The 1⁻ sectors of a biexciton of mass ratio 5

Two holes (1, 2) of charge +1 and mass 5 and two electrons (3, 4) of charge −1 and mass 1 move in continuous three-dimensional space, with H = Σ pᵢ²/2mᵢ + Σᵢ<ⱼ qᵢqⱼ/rᵢⱼ, ħ = 1 and zero total momentum. The orbital function has L = 1 and odd parity. A sector is named by its signs under exchange of the holes and of the electrons, +1 for a spin singlet and −1 for a triplet. Where does each sector's continuum start, and can levels be proved to lie below it?

Bounds are rounded outwards (lower ones down, upper ones up). Binding energies and percentages come from the printed trial energies and the exact thresholds, and are rounded down.

A trial energy proves binding if it's below the lowest breakup that the sector's symmetry allows. An exciton has the reduced mass 5/6, levels at (−5/12)/n², and ⟨r⟩ = 1.80 in 1s. Two 1s excitons need a relative angular momentum ℓ = 1. Exchanging both the holes and the electrons swaps them, so the product of the signs must be (−1)^ℓ = −1. Excitons in different states can be combined with any signs. A verified local energy (Barta) puts the trion with two holes above −0.4525 and that with two electrons above −0.4390, which is higher than any threshold below.

The trial functions are sums of 1, 4, 12, 35, 100 and 300 correlated Gaussians times a vector, projected on each sector, optimized under a growing cap on their widths and evaluated in ball arithmetic. A last basis of 450 is optimized for four levels. Mean distances are uncertified.

Sector (+1, +1): the signs' product is +1, and the threshold is 1s + 2s, at (−5/12)(1 + 1/4) = −25/48 ≈ −0.52083.
Upper bounds: −0.48221, −0.54538, −0.56697, −0.57145, −0.57198, −0.57202 (47 s).
Four Ritz values: −0.57201, −0.53628, −0.52080, −0.52079.
At least two levels are bound, by at least 0.0511 and 0.0154. The lowest trial energy is 9.82% below the threshold. Its lowest trial state has ⟨r⟩ = 4.76 (hole–hole), 4.24 (hole–electron) and 5.00 (electron–electron).

Sector (+1, −1): the signs' product is −1, and the threshold is 1s + 1s, at (−5/12)(1 + 1) = −5/6 ≈ −0.83333.
Upper bounds: −0.74643, −0.82431, −0.83080, −0.83273, −0.83321, −0.83327 (27 s).
Four Ritz values: −0.83330, −0.83324, −0.83314, −0.83296.
The best, −0.83330, isn't below the threshold, which neither proves nor excludes binding.

Sector (−1, +1): the signs' product is −1, and the threshold is 1s + 1s, at (−5/12)(1 + 1) = −5/6 ≈ −0.83333.
Upper bounds: −0.74766, −0.82478, −0.83048, −0.83270, −0.83322, −0.83327 (50 s).
Four Ritz values: −0.83330, −0.83323, −0.83312, −0.83293.
The best, −0.83330, isn't below the threshold, which neither proves nor excludes binding.

Sector (−1, −1): the signs' product is +1, and the threshold is 1s + 2s, at (−5/12)(1 + 1/4) = −25/48 ≈ −0.52083.
Upper bounds: −0.45177, −0.50884, −0.51771, −0.52056, −0.52109, −0.52114 (35 s).
Four Ritz values: −0.52113, −0.52081, −0.52079, −0.52075.
At least one level is bound, by at least 3.06×10⁻⁴. The lowest trial energy is 0.0588% below the threshold. Its lowest trial state has ⟨r⟩ = 9.25 (hole–hole), 7.79 (hole–electron) and 13.1 (electron–electron).

The trial energies for (+1, +1) and (−1, −1) lie above two 1s excitons, at −5/6, and would prove nothing without the symmetry argument.